Extended Bose–Hubbard model on the cross-linked ladder at fixed chemical potential: moment bootstrap

Each site of the infinite cross-linked ladder (two legs, with both diagonals in every square) holds any number of bosons, n = b†b. A site has 2 leg bonds, 1 rung bond and 2 diagonal bonds.
H = −Σ_leg (b_i†b_j + h.c.) − 2 Σ_rung (b_i†b_j + h.c.) − 3 Σ_diagonal (b_i†b_j + h.c.) + (3/2) Σ_leg n_i n_j + 3 Σ_rung n_i n_j + (9/2) Σ_diagonal n_i n_j + 30 Σ n_i(n_i − 1) − 54 Σ n_i.
Bound e, the lowest energy per site over all particle numbers.

Bounds and proved ranges are rounded outwards (lower ends down, upper ends up). Gaps come from the rounded bounds.

For a first lower bound, dropping (b_i − b_j)†(b_i − b_j) ≥ 0 and n_i n_j ≥ 0 from every bond leaves 30n(n − 1) − 64n on each site. For n = 0, 1, 2, … this convex function starts 0, −64, −68, −12, 104, so e ≥ −68.

Trial states give the upper bounds −46.731 from a mean-field product with ⟨n⟩ = 1.07 and |⟨b⟩| = 0.50; −47.164 from a product of clusters of 4 sites; −47.169, −47.465, −47.551 and −47.558 from matrix-product states of bond dimension 2, 4, 8 and 12.

The bootstrap works with the moments of a large periodic lattice's ground state, which stays a ground state when averaged over the space group, complex conjugation and the global phase. Let 1 be a neighbour of site 0 across a leg bond, 2 be a neighbour across a rung bond and 3 be a neighbour across a diagonal bond, and average over the choices. Then
e = −54⟨n⟩ + 30⟨b†²b²⟩ − 2⟨b₀†b₁⟩ − 2⟨b₀†b₂⟩ − 6⟨b₀†b₃⟩ + (3/2)⟨n₀n₁⟩ + (3/2)⟨n₀n₂⟩ + (9/2)⟨n₀n₃⟩.
Minimizing this under constraints that the ground state obeys gives a lower bound. For any operators O, the matrix ⟨O†O′⟩ is positive (positivity), and ⟨[H, O]⟩ = 0 (stationarity). As no O can lower the energy, the matrix G(O, O′) = ½⟨O†[H, O′] + O′†[H, O]⟩ is positive too (stability). For example,
G(b, b) = 54⟨n⟩ − 60⟨b†²b²⟩ + 2⟨b₀†b₁⟩ + 2⟨b₀†b₂⟩ + 6⟨b₀†b₃⟩ − 3⟨n₀n₁⟩ − 3⟨n₀n₂⟩ − 9⟨n₀n₃⟩
G(b†, b†) = −54 + 81⟨n⟩ + 60⟨b†²b²⟩ − 2⟨b₀†b₁⟩ − 2⟨b₀†b₂⟩ − 6⟨b₀†b₃⟩ + 3⟨n₀n₁⟩ + 3⟨n₀n₂⟩ + 9⟨n₀n₃⟩
G(n, n) = 2⟨b₀†b₁⟩ + 2⟨b₀†b₂⟩ + 6⟨b₀†b₃⟩
G(b², b²) = 48⟨b†²b²⟩ − 120⟨b†³b³⟩ + 4⟨b₀†²b₀b₁⟩ + 4⟨b₀†²b₀b₂⟩ + 12⟨b₀†²b₀b₃⟩ − 6⟨b₀†²b₁†b₀²b₁⟩ − 6⟨b₀†²b₂†b₀²b₂⟩ − 18⟨b₀†²b₃†b₀²b₃⟩
G(b†b², b†b²) = −6⟨b†²b²⟩ − 126⟨b†³b³⟩ − 60⟨b†⁴b⁴⟩ + 4⟨b₀†²b₀b₁⟩ + 4⟨b₀†²b₀b₂⟩ + 12⟨b₀†²b₀b₃⟩ − 3⟨b₀†²b₁†b₀²b₁⟩ − 3⟨b₀†²b₂†b₀²b₂⟩ − 9⟨b₀†²b₃†b₀²b₃⟩ + 2⟨b₀†³b₀²b₁⟩ + 2⟨b₀†³b₀²b₂⟩ + 6⟨b₀†³b₀²b₃⟩ − 3⟨b₀†³b₁†b₀³b₁⟩ − 3⟨b₀†³b₂†b₀³b₂⟩ − 9⟨b₀†³b₃†b₀³b₃⟩
G(b†², b†²) = −96 + 588⟨n⟩ + 672⟨b†²b²⟩ + 120⟨b†³b³⟩ − 8⟨b₀†b₁⟩ − 8⟨b₀†b₂⟩ − 24⟨b₀†b₃⟩ + 24⟨n₀n₁⟩ + 24⟨n₀n₂⟩ + 72⟨n₀n₃⟩ − 4⟨b₀†²b₀b₁⟩ − 4⟨b₀†²b₀b₂⟩ − 12⟨b₀†²b₀b₃⟩ + 6⟨b₀†²b₁†b₀²b₁⟩ + 6⟨b₀†²b₂†b₀²b₂⟩ + 18⟨b₀†²b₃†b₀²b₃⟩
G(b, b†b²) = −6⟨b†²b²⟩ − 60⟨b†³b³⟩ + 2⟨b₀†²b₀b₁⟩ + 2⟨b₀†²b₀b₂⟩ + 6⟨b₀†²b₀b₃⟩ − 3⟨b₀†²b₁†b₀²b₁⟩ − 3⟨b₀†²b₂†b₀²b₂⟩ − 9⟨b₀†²b₃†b₀²b₃⟩

The first rung is positivity for the operators 1, b₀², b₀³, and b, b† and n on site 0 and its 5 neighbours. Later rungs add stationarity and stability, which grow with the moments in use, and these groups of operators with their adjoints (not counting any that the first rung has):
hops (10 operators): b_i†b_j, n_j on bonds at site 0
far (48 operators): b within seven steps
cubics (52 operators): b_i, n_i b_i, n_i b_j, b_i†b_j² on the hops' bonds
pairs (21 operators): b_i², b_i b_j there
quartics (31 operators): b_i†²b_i², b_i†²b_i b_j, n_i n_j there
integers: ⟨O†(n₀ − m)(n₀ − m − 1)O′⟩ is positive, for m = 0…3 and O of degree 2 or less
Each dual certificate is checked in interval arithmetic. Its residual is controlled by a priori bounds ⟨b†ᵏbᵏ⟩ ≤ 2.1, 2.3, 1.4, 0.48, … for k = 1, 2, …, which follow from G(bᵏ, bᵏ) ≥ 0.

Each row keeps the earlier constraints. Where there was a choice, the first column shows the gap that each candidate would leave, and the best was taken. Gaps to −47.558 are relative to the size of the best trial state's hopping energy, which is 3.06.
gap if added | added | moments | largest matrix | e ≥ | gap | seconds (other candidates excluded)
– | first rung | 13 | 7 | −58.907 | 371% | 0.03
– | stationarity and stability | 36 | 7 | −58.907 | 371% | 0.04
hops 68%, far 371%, cubics 87%, pairs 371%, quartics 292%, integers 287% | hops | 186 | 17 | −49.626 | 68% | 0.2
far 68%, cubics 57%, pairs 62%, quartics 20%, integers 56% | quartics | 446 | 48 | −48.180 | 20% | 0.7
far 20%, cubics 17%, pairs 20%, integers 19% | cubics | 1156 | 48 | −48.076 | 17% | 5
far 15%, pairs 17%, integers 16% | far | 2894 | 56 | −48.008 | 15% | 40
pairs 15%, integers 13% | integers | 2894 | 56 | −47.964 | 13% | 42
– | pairs | 2895 | 56 | −47.956 | 13% | 42
The last rung has 223 stationarity equations. Its gap is 59% without stability, 20% without quartics, 20% without hops, 18% without cubics, 15% without far, 15% without integers and still 13% without stationarity or without pairs.

Some optimal moments of the first and last rungs follow. They are uncertified, and quantities at an optimum use their unrounded values. Extremizing a moment on the last rung, with the energy held below the best trial state's, proves a range for it. A dash marks a first-rung moment that isn't in e, or a range that wasn't calculated.
moment | first rung | last rung | proved range
⟨n⟩ | 1.25 | 1.09 | 0.99 to 1.19
⟨b†²b²⟩ | 0.32 | 0.22 | 0.03 to 0.43
⟨b₀†b₁⟩ | 1.25 | 0.41 | 0.12 to 0.62
⟨b₀†b₂⟩ | 1.253 | 0.443 | –
⟨b₀†b₃⟩ | 1.253 | 0.495 | –
⟨n₀n₁⟩ | 1.571 | 1.161 | –
⟨b†³b³⟩ | – | 0.002 | –
At the last optimum, G(b, b†b²)² ≤ G(b, b) G(b†b², b†b²) reads 1.12² ≤ 32.6 × 2.11. The bounds leave open whether the density is exactly 1. In all, −47.956 ≤ e ≤ −47.558. Fitted to the last rung's moments, the operator A ≈ b₀ + 4.73n₀b₀ + 0.0054 Σ_leg b_j − 0.41 Σ_rung b_j − 0.67 Σ_diagonal b_j + 0.095n₀ Σ_leg b_j − 0.021n₀ Σ_rung b_j + 0.11n₀ Σ_diagonal b_j − 0.13 Σ_leg n_j b_j − 1.94 Σ_rung n_j b_j − 1.01 Σ_diagonal n_j b_j has ⟨A†A⟩ = 0.020 before rounding, against 1.1 for its first term alone, so its square is a nearly tight constraint.

With stationarity, stability, hops, quartics and cubics added, at other chemical potentials:
coefficient of Σ n | e ≥ | trial state's e | ⟨n⟩
−24 | −18.35 | −17.64 | 0.75 to 1.01
−39 | −32.86 | −32.54 | 0.948 to 1.029
−69 | −66.42 | −65.37 | 1.17 to 1.53
−84 | −88.83 | −87.25 | 1.40 to 1.79